A moment hierarchy for spins 1/2 on a polyhedron of 14 triangles and 6 pentagons

All 18 sites have spin s = 1/2. H = Σ J Sᵢ·Sⱼ over 36 bonds:
J = 1 on the path 1–2–…–18, 1–5, 1–9, 2–4, 2–5, 3–8, 4–6, 7–9, 7–10, 7–12, 8–11, 8–12, 9–11, 10–12, 10–15, 11–17, 13–18, 14–16, 14–18, 16–18
It has 262,144 states and 12 site symmetries. Enclose its ground-state energy E₀.

Bounds are rounded outwards (lower ones down, upper ones up). Gaps and percentages come from the printed bounds.

Luttinger–Tisza. As a matrix, J + diag(μ) ⪰ 0 for μ = 2 on {1…6,13…18} and 3 on {7…12}. Then H + ½Σ μSᵢ² is a sum of squares, and E₀ ≥ −½Σ μ s(s+1) = −½(12×2×0.75 + 6×3×0.75) ≥ −15.7500. With s² instead, unentangled states have ⟨H⟩ ≥ −5.2500.

Or split H into solvable pieces and their symmetry images, and add up the minima. S(A) sums the spins on the sites A:
  0.5 S₇·S(6,8,12) ≥ −0.5×(1/2)×(3/2 + 1) = −0.625 [12 images]
  0.5 S(1,2,5)² ≥ 0.5×(1/2)×(3/2) = 0.375; likewise S(2,3,4)², S(4,5,6)², S(13,14,18)², S(14,15,16)² and S(16,17,18)²
Pairs in several pieces get their full J: 2×0.5 = 1 on 1–9, 7–8, 7–10 (and pairs equivalent by symmetry). Subtract the squares' s(s+1) terms, 9×0.75 = 6.75. So E₀ ≥ −12×0.625 + 6×0.375 − 6.75 = −12. Luttinger–Tisza's optimum would make 0.5 S(1,2,5)² ≈ 0.00, below its minimum.

From above, couple spins of sizes a and b to c (a ⊗ b → c), step by step. In a coupled state Sᵢ acts as gᵢS(A) (projection theorem), with g = 1 at first. Joining A to B adds the energy K times the product S(A)·S(B), where K = Σ J gᵢgⱼ over the bonds between them:
  Align S(2,4) to 1: g = 1/2, inner bonds 1×0.25 = 0.25.
  Align S(3,5) to 1: g = 1/2.
  Align S(6,8,10) to 3/2: g = 1/3.
  Align S(7,11,15) to 3/2: g = 1/3.
  Align S(16,18) to 1: g = 1/2, inner bonds 1×0.25 = 0.25.
  S₁₂ with S₁₃, 1/2 ⊗ 1/2 → 0: product (0 − 0.75 − 0.75)/2 = −0.75, K = 1, energy −0.75.
  S₁ with S₉, 1/2 ⊗ 1/2 → 0: product (0 − 0.75 − 0.75)/2 = −0.75, K = 1, energy −0.75.
  S(16,18) with S₁₇, 1 ⊗ 1/2 → 1/2: product (0.75 − 2 − 0.75)/2 = −1, K = 2×1×(1/2) = 1, energy −1; g scales by (2 − 1)/0.75 = 4/3 and −1/3.
  S(2,4) with S(3,5), 1 ⊗ 1 → 0: product (0 − 2 − 2)/2 = −2, K = 4×1×(1/2)×(1/2) = 1, energy −2.
  S(6,8,10) with S(7,11,15), 3/2 ⊗ 3/2 → 0: product (0 − 3.75 − 3.75)/2 = −3.75, K = 6×1×(1/3)×(1/3) = 2/3, energy −2.5.
  S₁₄ with S(16,17,18), 1/2 ⊗ 1/2 → 0: product (0 − 0.75 − 0.75)/2 = −0.75, K = 2×1×(2/3) = 4/3, energy −1.
So E₀ ≤ 2×0.25 − 2×0.75 − 2×1 − 2 − 2.5 = −7.5, with S = 0.

Matrix-product states of spin 0 keeping 10, 30 and 100 multiplets (1 s) certify E₀ ≤ −8.7081, −8.7391 and −8.7393. From below, minimize ⟨H⟩ over moments that obey ⟨O†O⟩ ≥ 0 for O in a growing span of operators, and two commutator conditions that any ground state meets. Quadratics are Sᵢ·Sⱼ, Sᵢ×Sⱼ and the symmetric traceless tensors SᵢᵃSⱼᵇ. Gaps are relative to the best trial energy, −8.7393:
  the identity and the 18 spins, which is Luttinger–Tisza with the best μ (21 moments, <0.1 s): E₀ ≥ −15.7500, gap 80%
  + quadratics on the 36 bonds (171 moments, 0.1 s): E₀ ≥ −9.6593, gap 11%
  + quadratics on 87 pairs within distance 2 (608 moments, 0.7 s): E₀ ≥ −9.3189, gap 6.6%
  + quadratics on all 153 pairs (867 moments, 3 s): E₀ ≥ −9.1379, gap 4.6%
  + ⟨[H, Sᵢ·Sⱼ×Sₖ]⟩ = 0 (867 moments, 3 s): E₀ ≥ −9.1152, gap 4.3%
  + ⟨[O†, [H, O]]⟩ ≥ 0 (867 moments, 10 s): E₀ ≥ −9.0635, gap 3.7%
  + Sᵢ(Sⱼ·Sₖ) and Sᵢ·Sⱼ×Sₖ on connected sites (3208 moments, 26 s): E₀ ≥ −8.8370, gap 1.1%
So −0.49095 ≤ E₀/18 ≤ −0.48551. Entanglement gains at least −5.25 + 8.7393 = 3.4893, and the enclosure's width, 0.0977, is 2.8% of that.

The quadratics gain 6.6121 in reaching −9.1379. That bound falls to −9.2806 (2% of the gain lost) without Sᵢ·Sⱼ, falls to −9.2883 (2% of the gain lost) without Sᵢ×Sⱼ and falls to −9.1653 (under 1% of the gain lost) without the tensors.

Uncertified mean ⟨Sᵢ·Sⱼ⟩ in the last relaxation (trial state in brackets), for 60 of the 153 pairs:
  distance 1: −0.220 (−0.218) on 12 pairs like 1–2, −0.441 (−0.427) on 6 pairs like 1–9, −0.240 (−0.245) on 6 pairs like 2–4, −0.166 (−0.158) on 6 pairs like 7–8, −0.186 (−0.191) on 6 pairs like 7–10
  distance 2: −0.099 (−0.112) on 6 pairs like 1–3, 0.189 (0.194) on 6 pairs like 1–4
  distance 3: −0.135 (−0.141) on 6 pairs like 1–12
  distance 4: 0.089 (0.096) on 3 pairs like 1–13
  distance 5: 0.079 (0.078) on 3 pairs like 2–14
The pieces' gap of 37% arises as the trial state's unrounded correlations give 0.5 S₇·S(6,8,12) ≈ −0.39 against −0.625 and 0.5 S(1,2,5)² ≈ 0.45 against 0.375.

With ⟨H⟩ at most the trial energy, quadratics and commutators certify that in any ground state ⟨Sᵢ·Sⱼ⟩, averaged over the 6 pairs like 7–8, is in [−0.24, −0.026], out of [−0.75, 0.25]. Likewise S(S+1) ≤ 3, so the total spin is at most 1.